Rotating before bounding: the XYZ model on an open chain of three sites

Each site has a spin ½ with Pauli matrices X, Y, Z, and a string is a product of these. Enclose the lowest eigenvalue E₀ of
  (a) H = −3X₁X₂ − 3X₂X₃ − 2Y₁Y₂ − 2Y₂Y₃ + 2Z₁Z₂ + 2Z₂Z₃
  (b) H = −X₁X₂ − X₂X₃ − 3Y₁Y₂ − 3Y₂Y₃ + 2Z₁Z₂ + 2Z₂Z₃

Bounds, including intermediate ones, are rounded outwards (lower ones down, upper ones up). Percentages come from the rounded numbers as printed.

(a) A sum Σ aP of mutually anticommuting strings squares to Σ a², so it is at least −√(Σ a²). Splitting the terms into such groups,
  −3X₁X₂ + 2Z₂Z₃ ≥ −√(9 + 4) = −√13
  2Z₁Z₂ − 2Y₂Y₃ ≥ −√(4 + 4) = −2√2
  −2Y₁Y₂ − 3X₂X₃ ≥ −√(4 + 9) = −√13
and E₀ ≥ −2√2 − 2√13 ≥ −10.0396.

A unitary U = exp(iθG/2) keeps the spectrum but changes this bound, so G and θ can be chosen to improve it. A string P that anticommutes with G becomes U†PU = cP + i·sPG, where c = cos θ and s = sin θ. G = Y₁Z₂X₃ with c = 0.6, s = 0.8 sends
  −3X₂X₃ → −1.8X₂X₃ − 2.4Y₁Y₂, −2Y₁Y₂ → −1.2Y₁Y₂ + 1.6X₂X₃, 2Z₁Z₂ → 1.2Z₁Z₂ + 1.6X₁X₃, 2Z₂Z₃ → 1.2Z₂Z₃ − 1.6Y₁Y₃
and gives H′ = −3X₁X₂ − 0.2X₂X₃ − 3.6Y₁Y₂ − 2Y₂Y₃ + 1.2Z₁Z₂ + 1.6X₁X₃ + 1.2Z₂Z₃ − 1.6Y₁Y₃.
G = X₁Y₂Z₃ with c = 0.6, s = −0.8 sends
  −3X₁X₂ → −1.8X₁X₂ − 2.4Z₂Z₃, −3.6Y₁Y₂ → −2.16Y₁Y₂ + 2.88Z₁Z₃, −2Y₂Y₃ → −1.2Y₂Y₃ − 1.6X₁X₃, 1.6X₁X₃ → 0.96X₁X₃ − 1.28Y₂Y₃, 1.2Z₂Z₃ → 0.72Z₂Z₃ − 0.96X₁X₂
and gives H″ = −2.76X₁X₂ − 1.68Z₂Z₃ − 0.2X₂X₃ − 2.16Y₁Y₂ + 2.88Z₁Z₃ − 2.48Y₂Y₃ − 0.64X₁X₃ + 1.2Z₁Z₂ − 1.6Y₁Y₃.

Grouping again,
  −2.76X₁X₂ + 2.88Z₁Z₃ − 2.48Y₂Y₃ ≥ −4.698
  1.2Z₁Z₂ − 0.2X₂X₃ − 1.6Y₁Y₃ ≥ −2.01
  −2.16Y₁Y₂ − 0.64X₁X₃ − 1.68Z₂Z₃ ≥ −2.811
so E₀ ≥ −9.519.

For an upper bound, use the original H and take the state (unnormalized, with Z = 1 on ↑):
  4|↑↑↓⟩ + 7|↑↓↑⟩ − 2|↑↓↓⟩ + 4|↓↑↑⟩ − 4|↓↑↓⟩ − 2|↓↓↑⟩ + |↓↓↓⟩ on sites 1, 2 and 3, with ⟨X₁X₂⟩ = ⟨X₂X₃⟩ = 40/53, ⟨Y₁Y₂⟩ = ⟨Y₂Y₃⟩ = 32/53, ⟨Z₁Z₂⟩ = ⟨Z₂Z₃⟩ = −32/53
This gives ⟨H⟩ = −3·(40/53) − 3·(40/53) − 2·(32/53) − 2·(32/53) + 2·(−32/53) + 2·(−32/53) = −496/53 ≤ −9.3584.

Hence −9.519 ≤ E₀ ≤ −9.3584, a gap of 1.7% of the trial energy's depth below the spectrum's mean (at 0). Numerically (uncertified) E₀ ≈ −9.4031, so the lower bound has 72% of the slack.

(b) Grouping the terms,
  −X₁X₂ − 3Y₂Y₃ ≥ −√(1 + 9) = −√10
  2Z₁Z₂ − X₂X₃ ≥ −√(4 + 1) = −√5
  −3Y₁Y₂ + 2Z₂Z₃ ≥ −√(9 + 4) = −√13
and E₀ ≥ −√5 − √10 − √13 ≥ −9.0039.

G = Y₁X₂Z₃ with c = 0.6, s = −0.8 sends
  −X₁X₂ → −0.6X₁X₂ − 0.8Z₁Z₃, −X₂X₃ → −0.6X₂X₃ + 0.8Y₁Y₃, −3Y₁Y₂ → −1.8Y₁Y₂ + 2.4Z₂Z₃, 2Z₂Z₃ → 1.2Z₂Z₃ + 1.6Y₁Y₂
and gives H′ = −0.6X₁X₂ − 0.8Z₁Z₃ − 0.6X₂X₃ + 0.8Y₁Y₃ − 0.2Y₁Y₂ + 3.6Z₂Z₃ − 3Y₂Y₃ + 2Z₁Z₂.

Grouping again,
  −0.6X₁X₂ + 3.6Z₂Z₃ + 0.8Y₁Y₃ ≥ −3.737
  2Z₁Z₂ − 3Y₂Y₃ ≥ −3.606
  −0.2Y₁Y₂ − 0.6X₂X₃ − 0.8Z₁Z₃ ≥ −1.02
so E₀ ≥ −8.363.

For an upper bound, use the original H and take the state:
  |↑↑↑⟩ − 3|↑↓↓⟩ − 6|↓↑↓⟩ − 3|↓↓↑⟩ on sites 1, 2 and 3, with ⟨X₁X₂⟩ = ⟨X₂X₃⟩ = 6/11, ⟨Y₁Y₂⟩ = ⟨Y₂Y₃⟩ = 42/55, ⟨Z₁Z₂⟩ = ⟨Z₂Z₃⟩ = −7/11
This gives ⟨H⟩ = −6/11 − 6/11 − 3·(42/55) − 3·(42/55) + 2·(−7/11) + 2·(−7/11) = −452/55 ≤ −8.2181.

Hence −8.363 ≤ E₀ ≤ −8.2181, a gap of 1.8% of the trial energy's depth below the spectrum's mean (at 0). Numerically E₀ ≈ −8.2262, so the lower bound has 94% of the slack.